The Neumann gap of a polyomino of 13 squares

· A B · C
D E F G H
I J K · ·
L · M · ·

With ∂ψ/∂n = 0 on the boundary of these 13 unit squares, the continuum −∇² has λ₁ = 0. Bound λ₂. Where does the comparison with a graph lose?

Bounds are rounded outwards (lower ones down, upper ones up). Widths come from the printed bounds.

Let m be the mean of ψ on a square. Over adjacent pairs, Σ(m − m′)² ≤ ∫|∇ψ|², and the variance within the squares is at most ∫|∇ψ|²/π². Adding the variances between and within them gives 1/λ₂ ≤ 1/a + 1/π², where a is the gap of the squares' graph Laplacian.

Dropping AE, IJ and JK leaves a tree. Join every pair of squares by its path. By Cauchy–Schwarz, 13/a is at most the largest total length of the paths through one link.

link | smaller side | sizes | each side's summed distances to it | total length
EF | DEIJL | 5, 8 | 7, 12 | 5×8 + 8×7 + 5×12 = 156
DE | DIL | 3, 10 | 3, 21 | 3×10 + 10×3 + 3×21 = 123
FG | CGH | 3, 10 | 3, 18 | 3×10 + 10×3 + 3×18 = 114
DI | IL | 2, 11 | 1, 31 | 2×11 + 11×1 + 2×31 = 95
GH | CH | 2, 11 | 1, 28 | 2×11 + 11×1 + 2×28 = 89
BF | AB | 2, 11 | 1, 21 | 2×11 + 11×1 + 2×21 = 75
FK | KM | 2, 11 | 1, 21 | 2×11 + 11×1 + 2×21 = 75
IL | L | 1, 12 | 0, 42 | 12 + 42 = 54
CH | C | 1, 12 | 0, 39 | 12 + 39 = 51
AB | A | 1, 12 | 0, 32 | 12 + 32 = 44
KM | M | 1, 12 | 0, 32 | 12 + 32 = 44
EJ | J | 1, 12 | 0, 26 | 12 + 26 = 38

So a ≥ 1/12 and λ₂ ≥ 0.0826. The full Laplacian has the diagonal (2, 2, 1, 2, 4, 4, 2, 2, 3, 3, 3, 1, 1). With 0.198 taken off it, the pivots are 1.80, 1.25, 0.802, 1.80, 2.45, 2.15, 1.34, −0.193, 2.12, 1.68, 2.21, 0.079, 0.042. Only H's is negative, so a > 0.198 and λ₂ ≥ 0.194. From above, try a bilinear ψ with these corner values:

  ·  −4  −2  −1  24  23
 −9  −6  −2   4  18  22
 −9  −8  −4   3  16  21
−11 −10  −5  −4   ·   ·
−12 −13  −5  −5   ·   ·

Summed from A to M, ∫|∇ψ|² = (64 + 136 + 112 + 34 + 120 + 268 + 1108 + 136 + 30 + 136 + 228 + 28 + 4)/6 = 1202/3, ∫ψ² = (472 + 64 + 17080 + 2320 + 960 + 136 + 4336 + 13408 + 3264 + 1708 + 330 + 4774 + 814)/36 = 24833/18 and ∫ψ = −1/4. Without its mean, ψ gives λ₂ ≤ 0.291. On triangles of diameter h, Crouzeix–Raviart elements with Liu's correction, and conforming linear ones, give these lower and upper bounds:

h | edges | lower | upper | width/upper | time
1 | 89 | 0.221 | 0.292 | 24% | 10 ms
1/2 | 334 | 0.238 | 0.267 | 11% | 20 ms
1/4 | 1292 | 0.246 | 0.257 | 4.3% | 40 ms
1/8 | 5080 | 0.2492 | 0.2535 | 1.7% | 0.2 s (also bounding λ₃ to λ₆)

Test each step on an accurate normalized trial state, of energy 0.2513 (uncertified). Its Σ(m − m′)² is 0.199, which is 79% of that energy. Its means carry 98.1% of the norm, and their Rayleigh quotient on the graph is 0.203, against a ≈ 0.199. The largest jumps in m are 0.27 at FG, 0.24 at GH, 0.13 at EF and 0.093 at CH.